An organic radical with 12 nuclei, in a field

An electron spin 1/2 has H = 30 Sᶻ + Σ A S·I (model values, MHz) with 1 × ¹³C (I = 1/2, A = 50), 2 × ¹H (I = 1/2, A = 12) and 9 × ²H (I = 1, A = 2). Bound the lowest energy E at M = Sᶻ + Σ Iᶻ = −8, 0 and 5.

Bounds are rounded outwards (lower ones down, upper ones up), and the pieces' minima and the coefficients in Hψ/ψ are rounded down. Gains and percentages come from the printed bounds.

A star of bonds has no sign problem, so by Perron–Frobenius each group's total spin K is maximal in the lowest state, K = (1/2, 1, 9). Give each a piece A S·K + βSᶻ − μm, with m = Sᶻ + Kᶻ. These sum to H − μM if Σβ = 30 + 2μ, and then E ≥ μM + the sum of their minima. Their lower Breit–Rabi levels are −A/4 − μm − ½√(A²(K+½)² + 2Aβm + β²), or AK/2 ± β/2 − μm in the stretched states m = ±(K+½). With μ = 0, β = (27, 3, 0) gives E ≥ −40.913 − 12.605 − 10.000 = −63.518 at every M.

Barta's bound is E ≥ min Hψ/ψ for any ψ > 0, with the off-diagonal elements made negative. View a group as 2K qubits with n up, and take ψ = Π zⁿ. To the diagonal energy, flip-flops add −Σ|A|z(2K − n)/2 with the electron up, and −Σ|A|n/(2z) with it down.

M = −8. The basis state Sᶻ = −1/2, Kᶻ = (1/2, 1, −9) gives E ≤ −(30 + 50×1/2 + 12×1 − 2×9)/2 = −24.5. With μ = −1.7 the minima are:
  A = 50, β = 4.6, at m = 0: −12.5 − ½√(50² + 4.6²) ≥ −37.606
  A = 12, β = 5, at m = −1/2: −3 − 0.85 − ½√(18² − 60 + 5²) ≥ −12.350
  A = 2, β = 17, at m = −17/2: −0.5 − 14.45 − ½√(19² − 578 + 17²) ≥ −19.193
So E ≥ −37.606 − 12.350 − 19.193 + 13.6 = −55.549. With z = (1.2, 1.2, 0.098), Hψ/ψ is at least:
  electron up, Σn = 2: −58.664 + 55n₁ + 13.2n₂ + 1.098n₃, least at (0, 0, 2): −56.468
  electron down, Σn = 3: 12.5 − 45.834n₁ − 11n₂ − 11.205n₃, least at (1, 0, 2): −55.744
So E ≥ −56.468 by Barta. Diagonalizing 11 states certifies [−41.703, −41.702], with ⟨Kᶻ⟩ ≈ (0.18, 0.57, −8.58).

M = 0. The basis state Sᶻ = −1/2, Kᶻ = (1/2, 1, −1) gives E ≤ −(30 + 50×1/2 + 12×1 − 2×1)/2 = −32.5. With μ = −0.4 the minima are:
  A = 50, β = 20, at m = 0: −12.5 − ½√(50² + 20²) ≥ −39.426
  A = 12, β = 1.2, at m = −1/2: −3 − 0.2 − ½√(18² − 14.4 + 1.2²) ≥ −12.019
  A = 2, β = 8, at m = −1/2: −0.5 − 0.2 − ½√(19² − 16 + 8²) ≥ −10.812
So E ≥ −39.426 − 12.019 − 10.812 = −62.257. With z = (1.4, 1.4, 1.4), Hψ/ψ is at least:
  electron up, Σn = 10: −89.5 + 60n₁ + 14.4n₂ + 2.4n₃, least at (0, 0, 10): −65.5
  electron down, Σn = 11: 12.5 − 42.858n₁ − 10.286n₂ − 1.715n₃, least at (1, 2, 8): −64.65
So E ≥ −65.5 by Barta. Diagonalizing 12 states certifies [−47.295, −47.294], with ⟨Kᶻ⟩ ≈ (0.28, 0.77, −0.78).

M = 5. The basis state Sᶻ = −1/2, Kᶻ = (1/2, 1, 4) gives E ≤ −(30 + 50×1/2 + 12×1 + 2×4)/2 = −37.5. With μ = 0 the minima are:
  A = 50, β = 27, at m = 0: −12.5 − ½√(50² + 27²) ≥ −40.913
  A = 12, β = 3, at m = 1/2: −3 − ½√(18² + 36 + 3²) ≥ −12.605
  A = 2, β = 0, at m = −17/2: −0.5 − ½√(19² + 0²) ≥ −10.000
So E ≥ −40.913 − 12.605 − 10.000 = −63.518. With z = (1.56, 1.56, 3.26), Hψ/ψ is at least:
  electron up, Σn = 15: −128.9 + 64n₁ + 15.36n₂ + 4.26n₃, least at (0, 0, 15): −65
  electron down, Σn = 16: 12.5 − 41.026n₁ − 9.847n₂ − 1.307n₃, least at (1, 2, 13): −65.211
So E ≥ −65.211 by Barta. Diagonalizing 12 states certifies [−50.004, −50.003], with ⟨Kᶻ⟩ ≈ (0.34, 0.89, 4.10).

Each bound's distance from the upper end of E's enclosure, relative to that end's gain below the basis state. The last two bounds optimize a log ψ that is quadratic in the n's:
M | gain | pieces | Barta | quadratic, lower | quadratic, upper
−8 | 17.202 | 80% | 86% | −41.96 (1.5%) | −41.689 (0.076%)
0 | 14.794 | 101% | 123% | −48.15 (5.8%) | −47.252 (0.28%)
5 | 12.503 | 108% | 122% | −50.78 (6.2%) | −49.987 (0.13%)